The Hartree–Fock weight in ketene, from energy moments

Ketene, H₂CCO, is planar (yz), with C–C′–O in that order along the twofold axis z. It has C–H = 1.09 Å, C–C′ = 1.32 Å, C′–O = 1.16 Å and ∠HCC′ = 120°. Ĥ is the Coulomb Hamiltonian of 16 electrons (6 more are frozen) in 11 orbitals: 4a₁² 5a₁² 6a₁² 7a₁² 1b₂² 1b₁² 2b₂² 2b₁² of Hartree–Fock (RHF) in cc-pVDZ, and the lowest 3 of the 6 virtual combinations closest to the STO-3G space. Its rounded integrals define a finite-basis problem, not the continuum one. Energies are in mEh, with totals counted from E(RHF) = −151.740 Eh. The Fock levels are 4a₁ −1478 (66% on O), 5a₁ −1047 (45% on C), 6a₁ −758 (69% on O), 7a₁ −676 (40% on C), 1b₂ −649 (29% on C), 1b₁ −641 (64% on O), 2b₂ −556 (43% on O), 2b₁ −360 (64% on C), 3b₂ 207 (61% on C′), 3b₁ 313 (54% on C′) and 8a₁ 547. Percentages are uncertified weights of orbitals on sets of like atoms and, below, of vectors in excitations i → a of the RHF determinant (only the largest are listed).

ψ is the lowest of 2377 ¹A₁ states (in C₂v), with energy E₀. Bound w = |⟨Φ|ψ⟩|², for the RHF determinant Φ, from its Lanczos coefficients a_k (diagonal) and b_k, which encode its energy moments, and a sharp floor under the second level. Bounds are rounded outwards. Widths are taken from the printed bounds; other table entries, intermediate steps and diagnostics use unrounded values.

As exceptions, (V/D)², the share of the variance and the share of the slack come from the printed numbers.

The second ¹A₁ level (46% 2b₁ → 3b₁), rounded down, is β = 291. A verified Cholesky factorization of Ĥ − β plus a rank-one term proves that only ψ lies below it (this step needs the whole matrix, and is not timed below). So w is Φ's whole weight below 291. These are the heaviest excitations in ψ, each with the norm V and mean energy D of its part of ĤΦ, and the first-order weight (V/D)² (all uncertified):
excitation | coupling V | energy D | (V/D)² | weight in ψ
2b₁² → 3b₁² | 113 | 803 | 0.020 | 0.015
1b₂ 1b₁ → 3b₂ 3b₁ | 121 | 1277 | 0.0090 | 0.0053
2b₂² → 3b₂² | 83 | 1029 | 0.0065 | 0.0047
1b₂ 2b₂ → 3b₂² | 77 | 1266 | 0.0037 | 0.0047
1b₁ 2b₂ → 3b₂ 3b₁ | 100 | 1231 | 0.0066 | 0.0043

Their V² make up 35% of the variance, b₁² = 376.84². With a₁ = 0, Cantelli's inequality gives w ≥ 291²/(291² + 376.84²) ≈ 0.373. Next, a₂ = 1885.50, so the Ritz values are 942.75 ∓ √(942.75² + 376.84²) = −72.53 and 1958.03. As E₀ is below the first, averaging (Ĥ − 1958.03)² in Φ gives w ≤ (376.84² + 1958.03²)/2030.56² ≈ 0.965 (Gauss). For the other side, the pivots of the Lanczos matrix minus β start from d₁ = −291, with d₂ = 1885.50 − 291 + 376.84²/291 = 2082.5. Closing the chain with a* = β + b₂²/d₂ = 291 + 994.18²/2082.5 = 765.6 makes β an eigenvalue, with the levels −148.9, 291 and 2509 (Gauss–Radau) and the lowest eigenvector (1, −0.3952, 0.4296). No spectrum with these moments has less weight below β (Chebyshev–Markov–Stieltjes), so w ≥ 1/(1 + 0.3952² + 0.4296²) ≈ 0.745.

Repeating this for 10 steps (60 ms to find a_k and b_k), the lowest levels also enclose E₀ (Lehmann, Ritz). The last column uses the uncertified w = 0.93362:
k | a_k | b_k | d_k | a* | E₀ ≥ | E₀ ≤ | w ≥ | w ≤ | width/(1 − w)
1 | 0 | 377 | −291 | −197 | −488.1 | 0 | 0.373 | 1 | 9.4
2 | 1885 | 994 | 2083 | 766 | −149.0 | −72.5 | 0.745 | 0.965 | 3.3
3 | 3377 | 1805 | 2611 | 1539 | −106.5 | −84.3 | 0.864 | 0.949 | 1.3
4 | 4647 | 2346 | 3108 | 2062 | −95.8 | −87.8 | 0.905 | 0.942 | 0.56
5 | 5336 | 2539 | 3274 | 2261 | −92.3 | −89.1 | 0.921 | 0.938 | 0.26
6 | 5471 | 2422 | 3211 | 2118 | −90.9 | −89.7 | 0.9285 | 0.9357 | 0.11
7 | 5270 | 2686 | 3152 | 2579 | −90.42 | −89.91 | 0.9312 | 0.9348 | 0.054
8 | 5542 | 2267 | 2963 | 2026 | −90.22 | −90.02 | 0.9326 | 0.9342 | 0.024
9 | 4937 | 2479 | 2911 | 2401 | −90.147 | −90.063 | 0.93321 | 0.93392 | 0.011
10 | 5083 | 2443 | 2682 | 2516 | −90.120 | −90.083 | 0.93344 | 0.93379 | 0.0053

At k = 3, 82% of the slack is in the lower bound, whose spectrum puts 0.10 at 291. The true second level has 0.0010, and the heaviest excited levels have 0.010 at 582 (40% 1b₁ → 3b₁), 0.0043 at 823 (34% 1b₁ 2b₁ → 3b₁²) and 0.0029 at 849 (44% 6a₁ → 8a₁), uncertified. Lowering β to 100 or −14 would leave w ≥ 0.700 or 0.275. Knowing E₀ = −90.10 would give Eckart's w ≥ 291/381.10 ≈ 0.763, and Gordon's w ≤ 1/(1 + (90.10/376.84)²) ≈ 0.946, and then [0.904, 0.938] at k = 2, [0.924, 0.936] at k = 3 and [0.9303, 0.9344] at k = 4.

Varying C–C′, with new orbitals each time:
C–C′ | b₁ | a₂ | b₂ | β | w ≥ (Cantelli) | w at k = 2 | w later | heaviest excitation
1.10 Å | 323 | 1664 | 756 | 340 | 0.525 | [0.844, 0.967] | [0.9452, 0.9480] at k = 6 | 0.85% 2b₁² → 3b₁²
1.32 Å | 377 | 1885 | 994 | 291 | 0.373 | [0.745, 0.965] | [0.9312, 0.9348] at k = 7 | 1.5% 2b₁² → 3b₁²
1.50 Å | 398 | 1750 | 956 | 217 | 0.228 | [0.640, 0.956] | [0.9136, 0.9172] at k = 8 | 1.7% 2b₁² → 3b₁²
1.80 Å | 384 | 1555 | 893 | 97 | 0.059 | [0.410, 0.949] | [0.8712, 0.8750] at k = 11 | 2.4% 7a₁ 2b₁ → 3b₁ 8a₁
2.10 Å | 358 | 1527 | 853 | 30 | 0.006 | [0.221, 0.953] | [0.8381, 0.8418] at k = 14 | 3.9% 7a₁ 2b₁ → 8a₁ 3b₁

So w falls at each step from 1.10 Å to 2.10 Å.